A triangle in the magnetic field B = 3

The vertices are (0, 0), (5, 0) and (0, 3). Bound the lowest eigenvalue λ₁ of the continuum (−i∇ − A)², with curl A = B and hard walls.

Bounds, including that on |A|, are rounded outwards (lower ones down, upper ones up). Percentages come from the printed bounds.

The flux is 3×7.5/2π = 3.58 quanta. Take A = B(−0.1x − 0.7y + 1, 0.3x + 0.1y − 0.5).

corner | A/B | squared
(0, 0) | (1, −0.5) | 1.25
(5, 0) | (0.5, 1) | 1.25
(0, 3) | (−1.1, −0.2) | 1.25

So |A| ≤ 1.12B, and by the triangle inequality no √λₙ moves faster than 1.12 per unit of B. If the bound so carried for level n exceeds Ritz value n − 1, Lehmann–Goerisch restores tight lower bounds below n. Each step thus spends at least one level. At B = 0, where Lehmann–Goerisch starts the chain from Liu's bound on a higher level, 3.5104 ≤ λ₁ ≤ 3.5105. Each row carries one bound to the next field, checks it against the Ritz value below it, and encloses λ₁ there.

at the old B | new B | carried bound | Ritz | λ₁
λ₂₈ ≥ 58.69 | 0.02 | (√58.69 − 0.0224)² ≥ 58.34 | λ₂₇ ≤ 56.83 | 3.510 to 3.511
λ₂₅ ≥ 54.22 | 0.04 | (√54.22 − 0.0224)² ≥ 53.89 | λ₂₄ ≤ 52.27 | 3.510 to 3.511
λ₂₄ ≥ 50.99 | 0.06 | (√50.99 − 0.0224)² ≥ 50.67 | λ₂₃ ≤ 49.22 | 3.510 to 3.511
λ₂₃ ≥ 48.02 | 0.08 | (√48.02 − 0.0224)² ≥ 47.71 | λ₂₂ ≤ 47.11 | 3.511 to 3.512
λ₂₀ ≥ 44.93 | 0.1 | (√44.93 − 0.0224)² ≥ 44.63 | λ₁₉ ≤ 42.61 | 3.511 to 3.512
λ₁₉ ≥ 42.22 | 0.16 | (√42.22 − 0.0672)² ≥ 41.35 | λ₁₈ ≤ 40.06 | 3.512 to 3.513
λ₁₈ ≥ 39.70 | 0.22 | (√39.70 − 0.0672)² ≥ 38.85 | λ₁₇ ≤ 38.30 | 3.514 to 3.515
λ₁₇ ≥ 37.92 | 0.24 | (√37.92 − 0.0224)² ≥ 37.64 | λ₁₆ ≤ 37.01 | 3.515 to 3.516
λ₁₆ ≥ 36.35 | 0.38 | (√36.35 − 0.1568)² ≥ 34.48 | λ₁₅ ≤ 33.94 | 3.523 to 3.524
λ₁₅ ≥ 33.73 | 0.48 | (√33.73 − 0.112)² ≥ 32.44 | λ₁₄ ≤ 31.91 | 3.531 to 3.532
λ₁₄ ≥ 31.70 | 0.54 | (√31.70 − 0.0672)² ≥ 30.94 | λ₁₃ ≤ 30.65 | 3.536 to 3.537
λ₁₃ ≥ 30.38 | 0.64 | (√30.38 − 0.112)² ≥ 29.15 | λ₁₂ ≤ 28.86 | 3.547 to 3.548
λ₁₂ ≥ 28.59 | 0.82 | (√28.59 − 0.2016)² ≥ 26.47 | λ₁₁ ≤ 26.14 | 3.570 to 3.571
λ₁₁ ≥ 26.02 | 0.92 | (√26.02 − 0.112)² ≥ 24.88 | λ₁₀ ≤ 24.72 | 3.586 to 3.587
λ₁₀ ≥ 24.56 | 1.14 | (√24.56 − 0.2464)² ≥ 22.17 | λ₉ ≤ 22.06 | 3.626 to 3.627
λ₉ ≥ 21.91 | 1.36 | (√21.91 − 0.2464)² ≥ 19.66 | λ₈ ≤ 19.51 | 3.675 to 3.676
λ₈ ≥ 19.45 | 1.42 | (√19.45 − 0.0672)² ≥ 18.86 | λ₇ ≤ 18.79 | 3.690 to 3.691
λ₇ ≥ 18.70 | 1.72 | (√18.70 − 0.336)² ≥ 15.90 | λ₆ ≤ 15.73 | 3.773 to 3.774
λ₆ ≥ 15.70 | 1.94 | (√15.70 − 0.2464)² ≥ 13.80 | λ₅ ≤ 13.60 | 3.843 to 3.844
λ₅ ≥ 13.58 | 2.18 | (√13.58 − 0.2688)² ≥ 11.67 | λ₄ ≤ 11.55 | 3.929 to 3.930
λ₄ ≥ 11.53 | 2.52 | (√11.53 − 0.3808)² ≥ 9.088 | λ₃ ≤ 9.031 | 4.066 to 4.067
λ₃ ≥ 9.024 | 2.92 | (√9.024 − 0.448)² ≥ 6.533 | λ₂ ≤ 6.412 | 4.251 to 4.252
λ₂ ≥ 6.411 | 3 | (√6.411 − 0.0896)² ≥ 5.965 | λ₁ ≤ 4.291 | 4.29097 to 4.29099

After 23 steps with 526 quintic functions (7.6 s), 4.29097 ≤ λ₁ ≤ 4.29099, a width of 0.0026% of the magnetic shift, which is about 4.29099 − 3.5104 = 0.78059. The Landau bound λ₁ ≥ B reaches 70% of λ₁, and the diamagnetic bound, which is the field-free 3.5104, reaches 82%. Uncertified, the field-free state has the position covariance C ≈ [0.282, −0.057; −0.057, 0.166], so its shift B² det C/tr C ≈ 0.875 in the best linear gauge is 1.12 times the true one.